Contact forces on a line: energy bounds for AABB and AAABB with masses 1 : 4

Particles on a continuous line, at zero total momentum, have H = Σpᵢ²/2mᵢ − Σgᵢⱼ δ(xᵢ − xⱼ), with ħ = 1, masses m_A = 1 and m_B = 4, and couplings g_AA = 1, g_AB = 1 and g_BB = 0. Like particles are bosons. Bound the bottom E of the spectrum of AABB and AAABB, and test its stability.

Bounds given as decimals are rounded outwards (lower ones down, upper ones up), and decimal values of ε down. Percentages come from the printed numbers.

Pairs. If the kinetic energy is shared out as Σaᵢⱼpᵢⱼ², with pᵢⱼ conjugate to xᵢ − xⱼ, each attractive pair contributes at least −g²/4a. With μ the reduced mass, the naive a = 1/[2μ(N − 1)], for N particles, drops the pairs' overall motion, and Hall and Post's a = (mᵢ + mⱼ)/(2μΣm) does not. Their optimized version also mixes spectators' momenta into each pᵢⱼ (particles are numbered alphabetically). Percentages are gaps to the best upper bound, relative to its size.
For AABB, the attractive pairs AA and AB get a = (1/3, 5/24) and E ≥ −3/4 + 4 × (−6/5) = −111/20 (92%), or a = (1/5, 5/16) and E ≥ −5/4 + 4 × (−4/5) = −89/20 (54%). With p₁₂ = (p₁ − p₂)/2 and p₁₃ = (p₁ − p₃)/2 − (7/50)p₂ − (2/25)p₄, the shares can be a = (0.4205, 0.3536), rounded down, and E ≥ −3.423 (19%).
For AAABB, the attractive pairs AA and AB get a = (1/4, 5/32) and E ≥ 3 × (−1) + 6 × (−8/5) = −63/5 (108%), or a = (2/11, 25/88) and E ≥ 3 × (−11/8) + 6 × (−22/25) ≥ −9.405 (55%). With p₁₂ = (p₁ − p₂)/2 and p₁₄ = (p₁ − p₄)/2 − (1/6)(p₂ + p₃) − (5/42)p₅, the shares can be a = (0.32703, 0.28656), rounded down, and E ≥ −7.528 (24%).

Orderings. Cut space into the orderings of the particles, and split each contact's g into shares y and y′ for the two orderings that meet there. In one ordering, give the particles numbers u that step up by y from left to right. Completing the squares |∂ᵢΨ + 2mᵢuᵢΨ|², with Σmu shifted to 0, absorbs those shares and leaves the energy ε = −2[Σmu² − (Σmu)²/Σm], so E ≥ min ε. One choice is y = g/2. Another is Barta's, 2mᵢuᵢ = −∂ᵢ ln ψ for ψ = exp(−Σκᵢⱼ|xᵢ − xⱼ|) with κ = μg, and then ε is ψ's local energy. Mirror images are counted together.
For AABB, κ = 1/2 (AA), 4/5 (AB) and 0 (BB).
ordering | ε for y = g/2 | 2mu from ψ | its ε
AABB | −41/20 | −21/10, −11/10, 8/5, 8/5 | −69/20
ABAB | −29/5 | −21/10, 0, 1/2, 8/5 | −53/20
ABBA | −1 | −21/10, 0, 0, 21/10 | −4.410
BAAB | −37/4 | −8/5, −1/2, 1/2, 8/5 | −0.890
Halving is limited by BAAB, where u = (0, 1/2, 1, 3/2) and E ≥ −2[41/4 − (15/2)²/10] = −37/4 (221%). Barta's choice is limited by ABBA, and gives E ≥ −4.410 (53%).
For AAABB, κ = 1/2 (AA), 4/5 (AB) and 0 (BB).
ordering | ε for y = g/2 | 2mu from ψ | its ε
AAABB | −59/11 | −13/5, −8/5, −3/5, 12/5, 12/5 | −157/25
AABAB | −103/11 | −13/5, −8/5, 4/5, 1, 12/5 | −149/25
AABBA | −31/11 | −13/5, −8/5, 4/5, 4/5, 13/5 | −41/5
ABAAB | −133/11 | −13/5, −4/5, 0, 1, 12/5 | −117/25
ABABA | −8 | −13/5, −4/5, 0, 4/5, 13/5 | −173/25
BAAAB | −17 | −12/5, −1, 0, 1, 12/5 | −61/25
Halving is limited by BAAAB, where u = (0, 1/2, 1, 3/2, 2) and E ≥ −2[39/2 − 11²/11] = −17 (180%). Barta's choice is limited by AABBA, and gives E ≥ −41/5 (35%).

Best shares. Maximizing min ε, with y + y′ ≥ g at each contact, is a convex problem, whose solution is rounded here. The last column compares its multipliers with the orderings' probabilities in the best one-term trial state, each rounded so that they add up to 1. For AABB:
ordering | y | ε | probability
AABB | 0.5, 0.67, 0 | −2.959 | 0.332 / 0.294
ABAB | 0.84, 0.33, 0.14 | −3.021 | 0.325 / 0.351
ABBA | 0.86, 0, 0.86 | −2.959 | 0.248 / 0.203
BAAB | 0.16, 0.5, 0.16 | −2.940 | 0.095 / 0.152
So E ≥ −3.021, and with six decimals in y, E ≥ −2.977 (3.2%, 0.06 s).
For AAABB:
ordering | y | ε | probability
AAABB | 0.5, 0.5, 0.589, 0 | −6.175 | 0.168 / 0.160
AABAB | 0.5, 0.753, 0.411, 0.031 | −6.170 | 0.189 / 0.192
AABBA | 0.5, 0.782, 0, 0.969 | −6.171 | 0.302 / 0.256
ABAAB | 0.931, 0.247, 0.5, 0.055 | −6.172 | 0.160 / 0.192
ABABA | 0.945, 0.218, 0.218, 0.945 | −6.171 | 0.138 / 0.128
BAAAB | 0.069, 0.5, 0.5, 0.069 | −6.181 | 0.043 / 0.072
So E ≥ −6.181, and with six decimals in y, E ≥ −6.172 (1.8%, 0.03 s).

Upper bounds. The state exp(−Σ c × gap between neighbours) is continuous if each rate c depends only on the two groups that the gap separates, and an ordering then has weight Π1/c, as does its mirror image.
For AABB, ψ has c = 21/10 (A|ABB), 8/5 (B|AAB), 16/5 (AA|BB) and 21/10 (AB|AB), and the weighted mean of its unrounded ε gives E ≤ −2.665. Rates (1.9, 2.2, 3.1, 2.6) give −2.843, and a sum of six such terms gives −2.884 (1.8 s).
For AAABB, ψ has c = 13/5 (A|AABB), 12/5 (B|AAAB), 21/5 (AA|ABB), 17/5 (AB|AAB) and 24/5 (BB|AAA), and the weighted mean of its ε gives E ≤ −5.745. Rates (2.4, 3.2, 4, 4, 4.8) give −6.008, and a sum of six such terms gives −6.065 (6.4 s).

Result. The same method bounds the fragments, whose energies are the break-up thresholds. For AABB, −2.977 ≤ E ≤ −2.884. The thresholds obey E(AAB) ≥ −1.404, E(ABB) ≥ −1.000, E(AB) + E(AB) ≥ −0.800 and E(BB) + E(AA) ≥ −0.250, so AABB is stable by at least 1.4. For AAABB, −6.172 ≤ E ≤ −6.065. The thresholds obey E(AAAB) ≥ −3.260, E(AABB) ≥ −2.977, E(AAB) + E(AB) ≥ −1.804 and E(ABB) + E(AA) ≥ −1.250, and the rest are no lower than the last, so AAABB is stable by at least 2.8.